Where Temple's bound loses for ¹A′, ³A′ and ³A″ in HeH₃³⁺ (R × 2R rectangle, R = 1.5 bohr)

Two electrons move in the continuum around fixed nuclei: He, H(1), H(2) and H(3) go round a rectangle, whose side He–H(1) is R and whose side H(1)–H(2) is 2R, where R = 1.5. In atomic units Ĥ = h₁ + h₂ + 1/r₁₂, with h = −∇²/2 − 2/r_He − 1/r_H(1) − 1/r_H(2) − 1/r_H(3). Energies omit the nuclear repulsion, 1/1.5 + 2/1.5 + 1/3 + 2/3 + 1/3.354 + 2/3.354 ≈ 3.894. The point group is Cs, with He at (1.34, 0, 0), H(1) at (0.67, 1.34, 0), H(2) at (−2.01, 0, 0) and H(3) at (−1.34, −1.34, 0). In each of the sectors ¹A′ (totally symmetric), ³A′ and ³A″ (transforming like z), the levels are E₀ ≤ E₁ ≤ …, with each multiplet counted once. How is a trial function's residual spread over kinetic energy, and what does weighting it gain?

Bounds are rounded outwards (lower ones and ρ down, upper ones up), and gaps and percentages come from the printed numbers. Gaps, w and w·m are rounded up, and shares of ‖r‖² down.

Certified lower bounds on the levels of h include −3.341 (1a′), −2.261 (2a′), −2.014 (3a′), −1.592 (1a″), −1.575 (4a′), −1.210 (2a″) and −1.050 (3a″). Their sums bound the levels of Ĥ, as the repulsion is positive. Bazley's projection, 1/r₁₂ ≥ (Q r₁₂ Q)⁻¹ with Q spanned by the pairs of 34 orbitals, restores part of it:

sector | some low configurations without repulsion | Bazley's E₀ ≥ | Bazley's E₁ ≥
¹A′ | (1a′)² −6.682, 1a′ 2a′ −5.602, 1a′ 3a′ −5.355 | −5.688 | −5.213
³A′ | 1a′ 2a′ −5.602, 1a′ 3a′ −5.355, 1a′ 4a′ −4.916 | −5.243 | −4.833
³A″ | 1a′ 1a″ −4.933, 1a′ 2a″ −4.551, 1a′ 3a″ −4.391 | −4.471 | −4.197

For a normalized ψ of K symmetrized correlated Gaussians, λ = ⟨Ĥ⟩ is an upper bound and r = (Ĥ − λ)ψ is the residual. If λ < ρ ≤ E₁, then (Ĥ − E₀)(Ĥ − ρ) ≥ 0, which gives Temple's E₀ ≥ λ − ‖r‖²/(ρ − λ). Even with half its kinetic energy, h is certified to stay above −6.1. So with T the electrons' kinetic energy and any s > 0, Ĥ + c ≥ (T + s)/2 for c = 12.2 + s/2. Dividing the product by Ĥ + c discounts the residual's short wavelengths, and gives the weighted bound E₀ ≥ λ − μ(ρ + c)/(ρ − λ) for a certified μ ≥ 2⟨r|(T + s)⁻¹|r⟩. Both norms are rounded up far enough to cover the rounding of λ.

Both norms come from m(t) = ⟨r|exp(−tT)|r⟩, in which kinetic energies above about 1/t are damped: ‖r‖² = m(0), and μ must be at least 2∫exp(−st)m(t)dt over t > 0. That integrand is convex, so trapezoids overestimate it, and any μ ≥ Σ w·m will do. The weight w is exp(−st) times the lengths of the intervals beside t, with 2/s for the unbounded one. Each sector's first table has m for several bases, and that sum for the largest, all rounded up. Its second compares some smaller bases' gaps with their error, estimated by the height δ of their λ above the best one.

¹A′ has ρ = −5.213, s = 2 and c = 13.2:

t | m, K = 16 | m, K = 64 | m, K = 256 | w | w·m
0 | 2.17 | 0.520 | 0.0917 | 5.00×10⁻⁶ | 4.59×10⁻⁷
5×10⁻⁶ | not computed | not computed | 0.0107 | 2.00×10⁻⁵ | 2.14×10⁻⁷
2×10⁻⁵ | not computed | not computed | 0.00451 | 9.50×10⁻⁵ | 4.29×10⁻⁷
0.0001 | not computed | 0.0696 | 0.00139 | 0.000480 | 6.68×10⁻⁷
0.0005 | 0.553 | 0.0271 | 0.000427 | 0.00190 | 8.12×10⁻⁷
0.002 | 0.223 | 0.00950 | 0.000156 | 0.00947 | 1.48×10⁻⁶
0.01 | 0.0802 | 0.00260 | 4.78×10⁻⁵ | 0.0471 | 2.26×10⁻⁶
0.05 | 0.0201 | 0.000700 | 1.12×10⁻⁵ | 0.172 | 1.93×10⁻⁶
0.2 | 0.00448 | 0.000154 | 1.99×10⁻⁶ | 0.637 | 1.27×10⁻⁶
1 | 0.000435 | 1.11×10⁻⁵ | 1.25×10⁻⁷ | 0.244 | 3.05×10⁻⁸

The sum is at most 9.56×10⁻⁶. With μ = 9.56×10⁻⁶ and λ = −5.614737 the gap is 9.56×10⁻⁶·7.987/0.401737 ≤ 0.000191, against Temple's 0.0917/0.401737 ≤ 0.229. So E₀ ∈ [−5.614928, −5.614737].

K | λ | δ | ‖r‖² | μ | Temple gap/δ | weighted gap/δ
1 | −5.235 | 0.380 | 7.11 | 0.640 | 850 | 611
2 | −5.483 | 0.132 | 6.43 | 0.222 | 180 | 50
4 | −5.558 | 0.0567 | 4.71 | 0.0963 | 241 | 39
8 | −5.590 | 0.0247 | 2.61 | 0.0369 | 280 | 32
32 | −5.6133 | 0.00144 | 1.05 | 0.00351 | 1822 | 49

³A′ has ρ = −4.833, s = 2 and c = 13.2:

t | m, K = 16 | m, K = 64 | m, K = 256 | w | w·m
0 | 1.74 | 0.447 | 0.0937 | 2.00×10⁻⁵ | 1.88×10⁻⁶
2×10⁻⁵ | not computed | not computed | 0.00562 | 0.000100 | 5.62×10⁻⁷
0.0001 | not computed | 0.0887 | 0.00169 | 0.000480 | 8.12×10⁻⁷
0.0005 | 0.505 | 0.0394 | 0.000537 | 0.00190 | 1.03×10⁻⁶
0.002 | 0.232 | 0.0131 | 0.000202 | 0.00947 | 1.92×10⁻⁶
0.01 | 0.0808 | 0.00341 | 6.83×10⁻⁵ | 0.0471 | 3.22×10⁻⁶
0.05 | 0.0182 | 0.000866 | 1.88×10⁻⁵ | 0.172 | 3.24×10⁻⁶
0.2 | 0.00426 | 0.000191 | 3.69×10⁻⁶ | 0.637 | 2.36×10⁻⁶
1 | 0.000395 | 1.13×10⁻⁵ | 2.15×10⁻⁷ | 0.244 | 5.25×10⁻⁸

The sum is at most 1.51×10⁻⁵. With μ = 1.51×10⁻⁵ and λ = −5.233093 the gap is 1.51×10⁻⁵·8.367/0.400093 ≤ 0.000316, against Temple's 0.0937/0.400093 ≤ 0.235. So E₀ ∈ [−5.233409, −5.233093].

K | λ | δ | ‖r‖² | μ | Temple gap/δ | weighted gap/δ
2 | −5.077 | 0.156 | 5.09 | 0.242 | 134 | 53
4 | −5.148 | 0.0851 | 3.70 | 0.119 | 138 | 37
8 | −5.206 | 0.0271 | 2.75 | 0.0466 | 272 | 39
32 | −5.2312 | 0.00189 | 1.02 | 0.00423 | 1355 | 47

³A″ has ρ = −4.197, s = 5 and c = 14.7:

t | m, K = 16 | m, K = 64 | m, K = 256 | w | w·m
0 | 1.36 | 0.448 | 0.104 | 2.00×10⁻⁵ | 2.08×10⁻⁶
2×10⁻⁵ | not computed | not computed | 0.00712 | 0.000100 | 7.12×10⁻⁷
0.0001 | not computed | 0.0563 | 0.00271 | 0.000480 | 1.31×10⁻⁶
0.0005 | 0.287 | 0.0200 | 0.00107 | 0.00190 | 2.04×10⁻⁶
0.002 | 0.101 | 0.00838 | 0.000478 | 0.00941 | 4.50×10⁻⁶
0.01 | 0.0403 | 0.00299 | 0.000175 | 0.0457 | 8.00×10⁻⁶
0.05 | 0.0157 | 0.000872 | 5.27×10⁻⁵ | 0.148 | 7.80×10⁻⁶
0.2 | 0.00446 | 0.000224 | 1.21×10⁻⁵ | 0.203 | 2.46×10⁻⁶

The sum is at most 2.90×10⁻⁵. With μ = 2.90×10⁻⁵ and λ = −4.45753 the gap is 2.90×10⁻⁵·10.503/0.26053 ≤ 0.00117, against Temple's 0.104/0.26053 ≤ 0.400. So E₀ ∈ [−4.45870, −4.45753].

K | λ | δ | ‖r‖² | μ | Temple gap/δ | weighted gap/δ
2 | −4.350 | 0.108 | 4.37 | 0.126 | 264 | 80
4 | −4.408 | 0.0495 | 3.12 | 0.0486 | 299 | 49
8 | −4.441 | 0.0165 | 2.34 | 0.0211 | 581 | 55

At most 2.72 m(t) of ‖r‖² can lie at kinetic energies T < 1/t, so the rest lies higher. That share is shown for the largest basis, using a lower bound on its ‖r‖². The table also gives the factors by which the error and the two norms fall as K grows, and the enclosure's width relative to the ionization energy (the ion's ground energy, from a separate trial function, less this level's upper bound: −3.336 + 5.614 = 2.278 for ¹A′, −3.336 + 5.233 = 1.897 for ³A′, −3.336 + 4.457 = 1.121 for ³A″).

sector | share of ‖r‖² | K | δ falls by | μ by | ‖r‖² by | width | seconds for the largest basis
¹A′ | 1 − 2.72·0.00451/0.0916 ≥ 86% at T > 50000 | 4 → 32 | 39 | 27 | 4.5 | 0.0084% | 53
³A′ | 1 − 2.72·0.00562/0.0936 ≥ 83% at T > 50000 | 4 → 32 | 45 | 28 | 3.6 | 0.017% | 49
³A″ | 1 − 2.72·0.00712/0.103 ≥ 81% at T > 50000 | 2 → 8 | 6.5 | 6.0 | 1.9 | 0.10% | 74